8 to 79 fermions held together by a power-law potential

N identical fermions move in the three-dimensional continuum at zero total momentum, with H = Σpᵢ²/2m + Σv(rᵢⱼ) over all pairs and v(r) = √r. Units are ħ = m = 1. They have four spin states. Bound the bottom E of the spectrum when these hold 2 + 2 + 2 + 2, 3 + 3 + 2 + 2, 10 + 10 + 10 + 9 or 20 + 20 + 20 + 19 particles.

Bounds are rounded outwards (lower ones down, upper ones up), with each boson energy in the summary rounded up. Gaps come from the printed numbers.

Pairs. At zero total momentum H is the sum over pairs of ap² + v with a = 2/N (Hall–Post), so an even pair is above that operator's lowest even level, and an odd pair above its lowest odd one. Even pairs outnumber odd ones by at most Σ(column − row) over the Young diagram whose columns are the spin populations.
Stars. H is also half the sum, over each choice of a central particle, of the others moving independently around it in ap² + v with a = 1/(N − 1) (Lévy-Leblond). They must fill its levels by Pauli's rule. Let Fₙ be the sum of the lowest n states; labels such as 1p count the levels within a partial wave. A spin state with n particles then contributes [(N − n)Fₙ + nFₙ₋₁]/2.
Upper bounds come from determinants of oscillator orbitals, the lowest being exp(−r²/2s), filled in the order x, y, z, xx, xy, xz, yy, …. With Q quanta, their internal kinetic energy is (Q + (3/2)(N − 1))/2s, and their potential energy is a sum of Talmi integrals Iₖ, the means of v in the densities r²ᵏ exp(−r²/2s). As v is concave in r², any tangent α + λr² lies above it, and that solvable problem bounds E from the same side (envelope theory).

N = 2 + 2 + 2 + 2. At a = 1/4 the even and odd levels are at least 1.389 and 1.743. The diagram gives 8, so at least 10 of the 28 pairs are odd, and E ≥ 18 × 1.389 + 10 × 1.743 ≥ 42.43. At a = 1/7 the lowest states are at or above 1.242 (1s) and 1.558 (1p ×3), so E ≥ 12 F₂ + 4 F₁ = 12 × 2.800 + 4 × 1.242 ≥ 38.56. The determinant has Q = 4 and ⟨H⟩ = 7.25/s + (33/2)I₀ + 7I₁ + (9/2)I₂. At s = 0.813, I₀, I₁, … ≈ 1.171, 1.366, 1.503, so ⟨H⟩ ≈ 8.92 + 35.65 and E ≤ 44.57. The tangent at r = 1.79 has α ≈ 1.0034 and λ ≈ 0.10439, so E ≤ 28α + 14.5√(16λ) ≤ 46.84.

N = 3 + 3 + 2 + 2. At a = 1/5 the even and odd levels are at least 1.328 and 1.667. The diagram gives 5, so at least 20 of the 45 pairs are odd, and E ≥ 25 × 1.328 + 20 × 1.667 ≥ 66.54. At a = 1/9 the lowest states are at or above 1.181 (1s) and 1.482 (1p ×3), so E ≥ 7 F₃ + 11 F₂ + 2 F₁ = 7 × 4.145 + 11 × 2.663 + 2 × 1.181 ≥ 60.67. The determinant has Q = 6 and ⟨H⟩ = 9.75/s + (87/4)I₀ + (33/2)I₁ + (27/4)I₂. At s = 0.697, I₀, I₁, … ≈ 1.1268, 1.3147, 1.4461, so ⟨H⟩ ≈ 13.989 + 55.962 and E ≤ 69.96. The tangent at r = 1.7 has α ≈ 0.9779 and λ ≈ 0.1128, so E ≤ 45α + 19.5√(20λ) ≤ 73.30.

N = 10 + 10 + 10 + 9. At a = 2/39 the even and odd levels are at least 1.012 and 1.270. The diagram gives −114, so on average at least 427.5 of the 741 pairs are odd, and E ≥ 313.5 × 1.012 + 427.5 × 1.270 ≥ 860.1. At a = 1/38 the lowest states are at or above 0.885 (1s), 1.111 (1p ×3), 1.232 (2s) and 1.283 (1d ×5), so E ≥ 43.5 F₁₀ + 30 F₉ + 4.5 F₈ = 43.5 × 11.865 + 30 × 10.582 + 4.5 × 9.299 ≥ 875.4. The determinant has Q = 58 and ⟨H⟩ = 57.5/s + (11163/64)I₀ + (2413/8)I₁ + (1447/32)I₂ + 140I₃ + (5103/64)I₄. At s = 0.286, I₀, I₁, … ≈ 0.90188, 1.0522, 1.1574, 1.2401, 1.3090, so ⟨H⟩ ≈ 201.05 + 805.00 and E ≤ 1006.1. The tangent at r = 1.29 has α ≈ 0.85184 and λ ≈ 0.17063, so E ≤ 741α + 115√(78λ) ≤ 1050.8.

N = 20 + 20 + 20 + 19. At a = 2/79 the even and odd levels are at least 0.878 and 1.102. The diagram gives −624, so on average at least 1852.5 of the 3081 pairs are odd, and E ≥ 1228.5 × 0.878 + 1852.5 × 1.102 ≥ 3120. At a = 1/78 the lowest states are at or above 0.767 (1s), 0.962 (1p ×3), 1.067 (2s), 1.111 (1d ×5), 1.194 (2p ×3) and 1.236 (1f ×7), so E ≥ 88.5 F₂₀ + 60 F₁₉ + 9.5 F₁₈ = 88.5 × 22.509 + 60 × 21.273 + 9.5 × 20.037 ≥ 3458. The determinant has Q = 177 and ⟨H⟩ ≈ 147/s + 4835 s^(1/4). At s = 0.185, ⟨H⟩ ≈ 795 + 3171 and E ≤ 3966. The tangent at r = 1.16 has α ≈ 0.8078 and λ ≈ 0.2001, so E ≤ 3081α + 294√(158λ) ≤ 4142.

Summary. The first bound puts every pair in the even level. The gap is between the best lower bound and the upper one, relative to the trial state's kinetic energy.
N | no Pauli rule | parity | stars | upper bound | gap
2 + 2 + 2 + 2 | 38.89 | 42.43 | 38.56 | 44.57 | 24% (parity)
3 + 3 + 2 + 2 | 59.76 | 66.54 | 60.67 | 69.96 | 24% (parity)
10 + 10 + 10 + 9 | 749.8 | 860.1 | 875.4 | 1006.1 | 65% (stars)
20 + 20 + 20 + 19 | 2705 | 3120 | 3458 | 3966 | 64% (stars)
Subtracting the energy of a Gaussian state of as many bosons proves that antisymmetry costs at least 42.43 − 39.08 = 3.35 for N = 8, 66.54 − 60.07 = 6.47 for N = 10, 875.4 − 753.4 = 122.0 for N = 39 and 3458 − 2720 = 738 for N = 79.